Lower bounds from spin-reflection positivity for an open chain of 12 sites in the attractive Hubbard model

The 12 sites have one orbital each, and the 11 bonds are 1–2–…–12. The Hamiltonian is H = −t Σ hᵢⱼ + U Σ nᵢ↑nᵢ↓, where hᵢⱼ = Σσ (c†ᵢσ cⱼσ + h.c.) hops along a bond. Here t = 1 and U = −1, so energies are in units of t.

E(N) is the lowest energy of this finite lattice model with N electrons. We certify E(8) and its even neighbours.

Bounds are rounded outwards (lower ones down, upper ones up), unless marked ≈. Differences and percentages come from the printed numbers, and errors marked < are rounded up.

Every multiplet of 8 electrons has a state with four of each spin. Its amplitudes form a 495×495 matrix W, indexed by the up and down occupations a and b. H acts as L(W) = TW + WT + D∘W, where T is the one-body operator for four spinless fermions, ∘ multiplies entries and D(a, b) = −a·b. So D is minus a Gram matrix.

Replacing a Hermitian W by |W| can't raise that term and changes no other, so some lowest state has W₀ ⪰ 0 (Lieb). If W ≻ 0 and L(W) ⪰ eW, then E(8) tr(W₀W) = tr(W₀L(W)) ≥ e tr(W₀W). This matrix form of Barta's bound needs only 495×495 factorizations for 245,025 amplitudes. The one-electron levels are ±1.942, ±1.771, ±1.497, ±1.136, ±0.709 and ±0.241. W = 1 has L(W) = 2T − 4, so the lowest four give e ≈ 2×(−6.346) − 4 = −16.692. The best determinant found gives −14.09439 and a converged Lanczos vector −14.27161. Errors below are measured from the latter, as shares of the correlation energy between the two, 0.17722.

The matrix exp(−βT) is a number-projected BCS state, and multiplying its entries by exp(−gD), a Gutzwiller factor, keeps it positive. With tr W² = 1 and δ = 10⁻⁷ added to the diagonal, the largest e and the Rayleigh quotient bracket E(8) (a dash is below −100):

β | g = 0 | g = 0.05 | g = 0.1 | g = 0.2 | g = 0.3
0.3 | [−15.4, −9.4] | [−15.5, −9.2] | [−15.5, −9.0] | [−15.6, −8.6] | [−15.7, −8.2]
0.5 | [−14.96, −11.5] | [−15.00, −11.3] | [−15.05, −11.1] | [−15.14, −10.7] | [−15.23, −10.3]
0.7 | [−14.69, −12.6] | [−14.73, −12.5] | [−14.78, −12.4] | [−14.87, −12.0] | [−14.96, −11.7]
1.5 | [–, −13.88] | [−37, −13.91] | [−20.0, −13.92] | [−14.46, −13.86] | [−14.54, −13.72]
3 | [–, −14.08] | [−55, −14.14] | [−29, −14.194] | [−20.7, −14.222] | [−19.5, −14.16]
10 | [–, −14.07] | [–, −14.14] | [−90, −14.198] | [−55, −14.239] | [−41, −14.200]

The best lower bound here, at β = 1.5 and g = 0.2, errs by 106%, and the best upper bound, at β = 10 and g = 0.2, by 18%. The latter state's own lower bound is worse than that of W = 1. Lanczos vectors grown from W = 1 needn't be positive, so δ is tuned for their lower bounds.

steps | least eigenvalue of W | δ | E(8) ≥ | error | E(8) ≤ | error
4 | −0.04 | 0.1 | −15.32 | 592% | −12.018 | >1000%
8 | −0.02 | 0.1 | −14.61 | 191% | −13.985 | 162%
12 | −0.01 | 0.1 | −14.93 | 372% | −14.240 | 18%
16 | −0.001 | 0.1 | −15.08 | 456% | −14.2695 | 1.2%
24 | −6×10⁻⁵ | 0.001 | −14.316 | 25% | −14.27160 | 0.0056%
32 | −10⁻⁶ | 3×10⁻⁵ | −14.2744 | 1.6% | −14.27161 | <0.006%

After 77 Lanczos steps, W's eigenvalues begin 0.972, 0.122, 0.093, 0.076 and 0.075, and 30 of the 495 are below 10⁻⁷. With δ = 10⁻⁷ it proves −14.27162 ≤ E(8) ≤ −14.27161, in 1.1 s. Other sectors go the same way.

N | size of W | free electrons | E(N) ≥ | E(N) ≤ | E(N) − E(N − 2)
2 | 12 | −3.884 | −4.0698 | −4.0697 | –
4 | 66 | −7.426 | −7.9284 | −7.9283 | [−3.8587, −3.8585]
6 | 220 | −10.420 | −11.3862 | −11.3861 | [−3.4579, −3.4577]
8 | 495 | −12.692 | −14.2717 | −14.2716 | [−2.8856, −2.8854]
10 | 792 | −14.110 | −16.4517 | −16.4516 | [−2.1801, −2.1799]
12 | 924 | −14.592 | −17.8407 | −17.8406 | [−1.3891, −1.3889]

So at N = 8 the next pair costs 0.7053 to 0.7057 more than the last, against 0.854 for free electrons.